Intermediate Hamiltonians for a Klapisch-type model potential

In the continuum in three dimensions, H = −½∇² + V(r) in atomic units, with V(r) = −(1 + 18e^(−4r) + 10r e^(−2r))/r. Bound the lowest level E with ℓ = 2 and with ℓ = 3, by splitting off a solvable Coulomb Hamiltonian H₀ and projecting the rest on N functions. Errors, in brackets, are relative to the binding energy.

Bounds are rounded outwards (lower ones down, upper ones up), and the Sturmians' κ and Z in the safe direction. Errors come from the printed numbers.

Write H = H₀ + W with W > 0. By Cauchy–Schwarz, W ≥ Σ|i⟩(B⁻¹)ᵢⱼ⟨j| for any N functions, where Bᵢⱼ = ⟨i|1/W|j⟩. Bazley takes H₀'s lowest eigenstates, so the levels are bounded below by those of an N×N matrix, but capped at the first level of H₀ that is left out. Ritz's upper bound uses ⟨i|W|j⟩ in place of B⁻¹. Integrals and eigenvalues are enclosed in interval arithmetic, and errors are measured from the middle of a validated node count's interval. The tables give that matrix's lowest eigenvalue, the cap, and the resulting bounds.

For ℓ = 2, −0.056560 < E < −0.056559, and the next level is between −0.03184 and −0.03183. The base potential −19/r leaves W = 18/r − 10e^(−2r) − 18e^(−4r)/r. H₀'s levels begin −361/18, −361/32 and −7.22, and its first two reduced radial functions are r³e^(−19r/3) and (1 − 19r/12)r³e^(−19r/4). In the first, ⟨1/W⟩ ≈ 0.0392221, whose inverse 25.4958 replaces ⟨W⟩ ≈ 27.0938. For N = 2, with normalized functions, B ≈ [[0.0392221, −0.00870873], [−0.00870873, 0.0670624]] and B⁻¹ ≈ [[26.2528, 3.40919], [3.40919, 15.3542]].
N | matrix's lowest | cap | lower | Ritz | lower, next level
1 | 5.440 | −361/32 | −11.3 (19900%) | 7.04 (12500%) | −11.3 (35400%)
2 | 1.564 | −7.22 | −7.22 (12700%) | 1.81 (3300%) | −7.22 (22600%)
3 | 0.6469 | −361/72 | −5.02 (8780%) | 0.731 (1390%) | −5.02 (15700%)
4 | 0.2913 | −361/98 | −3.69 (6420%) | 0.328 (680%) | −3.69 (11500%)
6 | 0.03269 | −361/162 | −2.23 (3840%) | 0.0422 (175%) | −2.23 (6900%)
The cap sets the lower bound on E at N = 1, 2, 3, 4 and 6.

Bound Coulomb states are not complete, but the Sturmians Sₙ, which are r³ e^(−κr) times Laguerre polynomials orthonormal in the weight 1/r, are. With a base −Z/r, they make H₀ + ½κ² diagonal, with entries κ(n + 3) − Z for n = 0, 1, …. Projecting W on Sₙ/r then proves E ≥ −½κ² if that diagonal plus B⁻¹ is positive, and no omitted entry is negative. Any Z ≥ 19 keeps W positive, and Z is taken about as large as the omitted entries allow. The Ritz column uses its own κ, at which −½κ² is its result. For N = 1, κ = 4.75 and Z = 19 give the entries −4.75 and 0, and B⁻¹ ≈ 13.8266 lifts the first to 9.1. For N = 2, κ = 3.8 and Z = 19 give the entries −7.6, −3.8 and 0. Then B ≈ [[0.0675667, 0.00750636], [0.00750636, 0.0685033]], and the sum [[7.38258, −1.64174], [−1.64174, 10.9777]] has determinant 78.
N | κ | Z | lower | Sturmian Ritz | time
1 | 4.75 | 19 | −11.3 (19900%) | −0.05617 (0.69%) | 70 ms
2 | 3.8 | 19 | −7.22 (12700%) | −0.05623 (0.58%) | 0.2 s
3 | 3.17 | 19 | −5.03 (8790%) | −0.05627 (0.51%) | 0.3 s
4 | 2.72 | 19 | −3.70 (6440%) | −0.05630 (0.46%) | 0.4 s
6 | 2.12 | 19 | −2.25 (3880%) | −0.05637 (0.34%) | 0.6 s
From below, these Sturmians don't beat the best result with six bound states.

For ℓ = 3, −0.031255446 < E < −0.031255445, and the next level is between −0.02001 and −0.02000. With the base −19/r, H₀'s levels begin −361/32, −7.22 and −361/72, and its first two reduced radial functions are r⁴e^(−19r/4) and (1 − 19r/20)r⁴e^(−19r/5). In the first, ⟨1/W⟩ ≈ 0.0587939, whose inverse 17.0086 replaces ⟨W⟩ ≈ 18.2981. For N = 2, with normalized functions, B ≈ [[0.05879388, −0.01435293], [−0.01435293, 0.09580259]] and B⁻¹ ≈ [[17.6543, 2.64492], [2.64492, 10.8344]].
N | matrix's lowest | cap | lower | Ritz | lower, next level
1 | 5.727 | −7.22 | −7.22 (23000%) | 7.02 (22600%) | −7.22 (36000%)
2 | 2.011 | −361/72 | −5.02 (16000%) | 2.31 (7490%) | −5.02 (25000%)
3 | 0.8985 | −361/98 | −3.69 (11700%) | 1.01 (3330%) | −3.69 (18300%)
4 | 0.4333 | −361/128 | −2.83 (8950%) | 0.484 (1650%) | −2.83 (14000%)
6 | 0.1006 | −1.805 | −1.81 (5690%) | 0.113 (462%) | −1.81 (8950%)
The cap sets the lower bound on E at N = 1, 2, 3, 4 and 6.

With Sturmians, the entries are κ(n + 4) − Z. For N = 1, κ = 3.8 and Z = 19 give the entries −3.8 and 0, and B⁻¹ ≈ 16.0135 lifts the first to 12. For N = 2, κ = 3.17 and Z = 19 give the entries −6.32, −3.15 and 0.02. Then B ≈ [[0.06057377, 0.003221556], [0.003221556, 0.06100089]], and the sum [[10.2353, −0.874312], [−0.874312, 13.2894]] has determinant 140.
N | κ | Z | lower | Sturmian Ritz | time
1 | 3.8 | 19 | −7.22 (23000%) | −0.03125512 (0.0010%) | 50 ms
2 | 3.17 | 19 | −5.03 (16000%) | −0.03125515 (0.00095%) | 0.1 s
3 | 2.72 | 19 | −3.70 (11700%) | −0.03125515 (0.00095%) | 0.2 s
4 | 2.38 | 19 | −2.84 (8990%) | −0.03125517 (0.00088%) | 0.3 s
6 | 1.9 | 19 | −1.81 (5690%) | −0.03125521 (0.00075%) | 0.7 s
From below, these Sturmians don't beat the best result with six bound states.